Bose–Hubbard model on the ABB chain at filling 3

Each site of the infinite ABB chain (the pattern A, B, B repeats) holds any number of bosons, n = b†b. An A site (1/3 of all) has 2 AB bonds, and a B site has 1 AB bond and 1 BB bond.
H = −Σ_AB K_ij − ½ Σ_BB K_ij + Σ u_i, with K_ij = b_i†b_j + h.c. and u = 3n(n − 1), to which B sites add n.
Bound e, the lowest energy per site at mean density ⟨n⟩ = 3.

Bounds and percentage ranges are rounded outwards (lower ends down, upper ends up). Gaps and other percentages come from the printed numbers.

Anderson's bound writes H as a sum of overlapping cluster Hamiltonians h, each at least its lowest level. A chemical potential handles the density: replacing u by v = u − 15.6n shifts e by −46.8. Each h conserves N = Σ n, so small N can be diagonalized (levels at or near the minimum are rounded down, to certified floors). For the tail of large N, h is bounded by a sum of one-site floors, since ±K_ij ≤ n_i + n_j.
An AB bond, from A to B, has h = −K₁₂ + ½v₁ + (2/3)v₂. For N = 0…8 the lowest levels are 0, −10.158, −18.525, −25.192, −30.278, −33.592, −35.2696, −35.216, −33.477. For whole n the floor is 1.5n² − 10.3n ≥ 5n − 39 on A and 2n² − (191/15)n ≥ 5n − 584/15 on B, so h ≥ 5N − 1169/15, which is at least −32.9334 from N = 9 on.
A BB bond has h = −½K₁₂ + (1/3)(v₁ + v₂). On |3, 3⟩, |4, 2⟩, |5, 1⟩, |6, 0⟩ (symmetrized) it is [−17.2, −√6, 0, 0; −√6, −15.2, −½√10, 0; 0, −½√10, −9.2, −½√6; 0, 0, −½√6, 0.8]. For N = 0…8 the lowest levels are 0, −5.367, −10.148, −13.746, −16.495, −18.181, −18.9291, −18.654, −17.409. For whole n the floor is n² − (191/30)n ≥ 3n − 131/6 on each end, so h ≥ 3N − 131/3, which is at least −16.6667 from N = 9 on.
So e ≥ 46.8 + 2/3 × (−35.2696) + 1/3 × (−18.9291) ≥ 16.977.

For the star of bonds around an A site, let h be 0.63u − 8.99n at the centre, plus the mean of 0.52u − 6.74n − 1.02K over its 2 AB neighbours. For N = 0…11 the lowest levels are 0, −9.077, −14.631, −18.429, −21.729, −24.334, −26.288, −27.633, −28.29, −28.3248, −27.697, −26.429. For whole n the floor is 1.89n² − 11.9n ≥ 1.8n − 24.56 on the centre and 0.78n² − 4.4n ≥ 1.8n − 12.32 on each of 2 tips, so h ≥ 1.8N − 49.2, which is at least −27.6 from N = 12 on.
For the star of bonds around a B site, let h be 0.68u − 10.17n at the centre, plus 0.185u − 2.705n − 0.49K for its AB neighbour, plus 0.06u − 0.86n − 0.25K for its BB neighbour. For N = 0…13 the lowest levels are 0, −9.532, −15.095, −18.232, −20.546, −22.113, −23.157, −23.928, −24.432, −24.6639, −24.63, −24.339, −23.788, −22.978. For whole n the floor is 2.04n² − 12.27n ≥ 1.05n − 21.6 on the centre, 0.555n² − 3.75n ≥ 1.05n − 10.32 on one tip and 0.18n² − 1.23n ≥ 1.05n − 7.2 on one tip, so h ≥ 1.05N − 39.12, which is at least −24.42 from N = 14 on.
The stars add up to H with u replaced by u − 14.4n, so e ≥ 43.2 + 1/3 × (−28.3248) + 2/3 × (−24.6639) ≥ 17.315.

Trial states bound e from above. The best Gutzwiller product of one-site states that was found has probabilities P(0), P(1), … ≈ <0.001, 0.009, 0.174, 0.520, 0.263, 0.033, 0.001, <0.001, … with |⟨b⟩| = 1.54 on A, and <0.001, 0.013, 0.243, 0.560, 0.172, 0.012, <0.001, … with |⟨b⟩| = 1.45 on B. From its unrounded amplitudes, on-site energy 21.6048 and hopping −3.6685 give e ≤ 17.937. Products of clusters of 2 sites, holding 1/2 of the AB bonds and 1/2 of the BB bonds, give 17.810. Matrix-product states of bond dimension 2, 4, 8 and 12 give 17.661, 17.592, 17.584 and 17.584.

In the table, a cluster's bonds first have equal weights within a class, each with its share of its ends. Then each u, n and bond gets its own weight. The chemical potential is optimized for every entry. Sectors up to the listed N are certified one by one, on symmetric states, which hold the lowest level by Perron–Frobenius. Gaps from the reweighted bounds to 17.584 are relative to T = 3.84, the size of the hopping energy in the matrix-product state.
clusters | sites | N ≤ | states in the largest sector | e ≥ (equal) | e ≥ (reweighted) | gap | seconds
bonds | 2, 2 | 24 | 25 | 16.978 | 16.992 | 15% | 0.2
stars | 3, 3 | 14 | 120 | 17.292 | 17.315 | 7.0% | 0.4
4 consecutive sites | 4, 4 | 18 | 1330 | 17.383 | 17.446 | 3.6% | 1
5 consecutive sites | 5, 5 | 28 | 35960 | 17.442 | 17.495 | 2.3% | 43

Once averaged over the lattice's symmetries, a state has the same ⟨n⟩, ⟨u⟩ and ⟨K⟩ throughout each class, and reweighting exploits that. The optimum of the equally weighted 5 consecutive sites has these uncertified averages:
part | averages | its best share of the class's u or K
α: 1 B site of degree 1 | ⟨n⟩ = 2.93, ⟨u⟩ = 21.06 | 0.03
β: 1 A site of degree 2 | ⟨n⟩ = 3.13, ⟨u⟩ = 21.56 | 0.16
γ: 1 B site of degree 2 | ⟨n⟩ = 2.91, ⟨u⟩ = 20.90 | 0.12
δ: 1 B site of degree 2 | ⟨n⟩ = 2.91, ⟨u⟩ = 20.91 | 0.06
ε: 1 A site of degree 1 | ⟨n⟩ = 3.12, ⟨u⟩ = 21.14 | 0.01
1 AB bond α–β | ⟨K⟩ = 4.88 | 0.05
1 AB bond β–γ | ⟨K⟩ = 4.74 | 0.11
1 BB bond γ–δ | ⟨K⟩ = 3.68 | 0.22
1 AB bond δ–ε | ⟨K⟩ = 4.95 | 0.03
ζ: 2 B sites of degree 1 | ⟨n⟩ = 2.99, ⟨u⟩ = 21.81 | 0.07
η: 2 B sites of degree 2 | ⟨n⟩ = 2.94, ⟨u⟩ = 21.42 | 0.72
κ: 1 A site of degree 2 | ⟨n⟩ = 3.15, ⟨u⟩ = 21.92 | 0.83
2 BB bonds ζ–η | ⟨K⟩ = 4.33 | 0.78
2 AB bonds η–κ | ⟨K⟩ = 4.81 | 0.81
After reweighting, ⟨u⟩ = 21.26 on B sites, ⟨u⟩ = 21.60 to 21.66 on A sites, ⟨K⟩ = 4.80 on AB bonds and ⟨K⟩ = 4.20 on BB bonds. Leaving the weights of n, of u or of the bonds unoptimized gives 17.459, 17.458 or 17.461. With all weights free, also making equivalent sites agree on every P(n) up to n = 6 is inconclusive, as that search ended with a weaker bound. Thus 17.495 ≤ e ≤ 17.584, and the Gutzwiller bound is too high by 9.1% to 12% of T.

With the hopping scaled by s, using reweighted 4 consecutive sites:
s | e ≥ | Gutzwiller e ≤ | its largest |⟨b⟩|
1/4 | 19.803 | 20.000 | 0.23
1/2 | 19.221 | 19.572 | 1.33
3/4 | 18.392 | 18.815 | 1.47
5/4 | 16.437 | 16.991 | 1.58
3/2 | 15.389 | 15.998 | 1.61
2 | 13.213 | 13.920 | 1.66
As e is concave in s, the true hopping energy at s = 1 is at least (13.213 − 17.584)/1 = −4.371 and at most (17.584 − 19.221)/0.5 = −3.274.